Barta bounds for the 6gδ level of ArH¹⁸⁺ at R = 1.5

An electron in ℝ³ has H = −½Δ − 18/r_A − 1/r_B in atomic units, with A and B fixed 1.5 apart. With ξ = (r_A+r_B)/1.5 and η = (r_B−r_A)/1.5, 6gδ is ρ²e^(2iφ)f(ξ)g(η), in cylindrical ρ and φ, where f has one node and g has 2 nodes. We enclose its energy E without any integral.

Bounds are rounded outwards (lower ones down, upper ones up). Gaps come from the printed bounds.

For E = −(8/9)p², 2r_Ar_B(H−E) acts on fg as the sum of
X = −(ξ²−1)∂² − 6ξ∂ + p²(ξ²−1) − 28.5ξ and Y = −(1−η²)∂² + 6η∂ + p²(1−η²) − 25.5η.
X's second eigenvalue α and Y's third β grow with p and cancel at 6gδ, so α + β ≥ 0 at some p proves E ≥ −(8/9)p². Barta's inequality, applied between the nodes, keeps them within the ranges of Xf/f and Yg/g for trial functions with the right numbers of nodes. These ratios have poles unless Xf and Yg vanish at the nodes.

From below, take p = 2.3715, t = (ξ−1)/(ξ+1) in [0,1), and f = (ξ+1)^(3.0089) e^(−2.3715ξ)h(t). Then Xf/f has the term (4.743×6.0089 − 28.5)ξ ≥ 0.0002127, and the rest is −23.2979 − 15.0713t − [t(1−t)²h″ + (3 − 5.4682t − 7.0178t²)h′]/h. Put h = (t−0.38912)exp(∫v dt) with v ≈ 0.6555, which makes Xf vanish at 0.38912. That makes the rest
−17.5548 − 2.7866t + 4.1488t² − 0.4297t³,
whose turning and end values are −17.5548 at t = 0, −18.0404 at 0.36 and −16.6223 at 1. Adding the ξ term's 0.0002127, α ≥ −18.041.
Put g = (η−0.1952)(η−0.7166)exp(∫v dη) with v = ℓ + (η−0.1952)(η−0.7166)(0.0229), where ℓ ≈ 2.5363 − 0.0490η has the least degree that makes Yg vanish at 0.1952 and 0.7166. Then Yg/g = 5.6240 − 25.5η − 5.6240η² − (1−η²)(6.3791 − 0.3093η + 0.1212η² − 0.0032η³ + 0.0005η⁴) + 6η(2.5395 − 0.0699η + 0.0229η²) − (−18.8090 − 9.9641η + 0.2379η² − 0.0916η³), the last bracket coming from differentiating the factor (η−0.1952)(η−0.7166). That is
18.0539 + 0.0104η − 0.0236η² − 0.0771η³ + 0.1207η⁴ − 0.0032η⁵ + 0.0005η⁶,
whose turning and end values are 18.2215 at η = −1, 18.0516 at −0.25, 18.0548 at 0.15, 18.0504 at 0.59 and 18.0815 at 1. So β ≥ 18.050, α + β ≥ 0.009, and E ≥ −(8/9)(2.3715)² ≥ −5.000. Here and below, coefficients are shown rounded, but each step and value uses the exact ones.

From above, take p = 2.34, and f = (ξ+1)^(3.089) e^(−2.34ξ)h(t). Then Xf/f has the term (4.68×6.089 − 28.5)ξ ≤ −0.00348, and the rest is −23.724 − 15.720t − [t(1−t)²h″ + (3 − 5.182t − 7.178t²)h′]/h. Put h = (t−0.3964)exp(∫v dt) with v ≈ 0.630, which makes Xf vanish at 0.3964. That makes the rest
−18.046 − 3.652t + 4.058t² − 0.397t³,
whose turning and end values are −18.046 at t = 0, −18.908 at 0.48 and −18.037 at 1. Adding the ξ term's −0.00348, α ≤ −18.04.
Put g = (η−0.194)(η−0.716)exp(∫v dη) with v = ℓ + (η−0.194)(η−0.716)(0.04), where ℓ ≈ 2.531 − 0.055η has the least degree that makes Yg vanish at 0.194 and 0.716. Then Yg/g = 5.476 − 25.5η − 5.476η² − (1−η²)(6.343 − 0.383η + 0.211η² − 0.007η³ + 0.002η⁴) + 6η(2.537 − 0.091η + 0.04η²) − (−18.838 − 9.865η + 0.292η² − 0.16η³)
= 17.971 − 0.033η − 0.183η² + 0.025η³ + 0.210η⁴ − 0.007η⁵ + 0.002η⁶,
whose turning and end values are 18.014 at η = −1, 17.946 at −0.65, 17.972 at −0.09, 17.915 at 0.67 and 17.984 at 1. So β ≤ 18.02, α + β ≤ −0.02, and E ≤ −(8/9)(2.34)² ≤ −4.86.

At p = 2.3715, α's floor −18.041 becomes −20.44 with the node 0.38912 at 0.37912 and −18.91 with the node 0.38912 at 0.39912. At p = 2.3715, β's floor 18.050 becomes 14.30 with the node 0.1952 at 0.1452, 6.48 with the node 0.1952 at 0.2452, −1.59 with the node 0.7166 at 0.6666, 8.65 with the node 0.7166 at 0.7666 and 18.007 without the coefficient 0.0229. Without (ξ+1)^(3.0089), Xf/f would fall like −14.271ξ and give no bound.

Tuning p, the nodes and the polynomials in the two exponents, of the listed degrees in t and η, gives these bounds on E. It starts from a fit to the finite-difference results below. The slack is how far the floors lie under α and β at the true p.
degrees | lower | upper | gap/(−E) | slack under α, β | time
1, 2 | −5.01 | −4.85 | 3.2% | 0.1, 0.04 | 0.1 s
1, 3 | −5.00 | −4.87 | 2.6% | 0.1, 0.006 | 0.1 s
2, 4 | −4.9831 | −4.9754 | 0.15% | 0.03, 0.001 | 0.1 s
2, 5 | −4.9829 | −4.9757 | 0.14% | 0.03, 0.0002 | 0.1 s
3, 6 | −4.97901 | −4.97815 | 0.017% | 0.0006, 5×10⁻⁵ | 0.2 s
4, 8 | −4.978939 | −4.978902 | 0.00074% | 0.0001, 2×10⁻⁶ | 0.3 s
5, 10 | −4.9789174 | −4.9789131 | 8.6×10⁻⁵% | 6×10⁻⁶, <10⁻⁶ | 0.4 s

Finite differences, uncertified, give E ≈ −4.97892 and α = −β ≈ −18.04, with f vanishing at t ≈ 0.390 and g vanishing at η ≈ 0.195 and 0.716.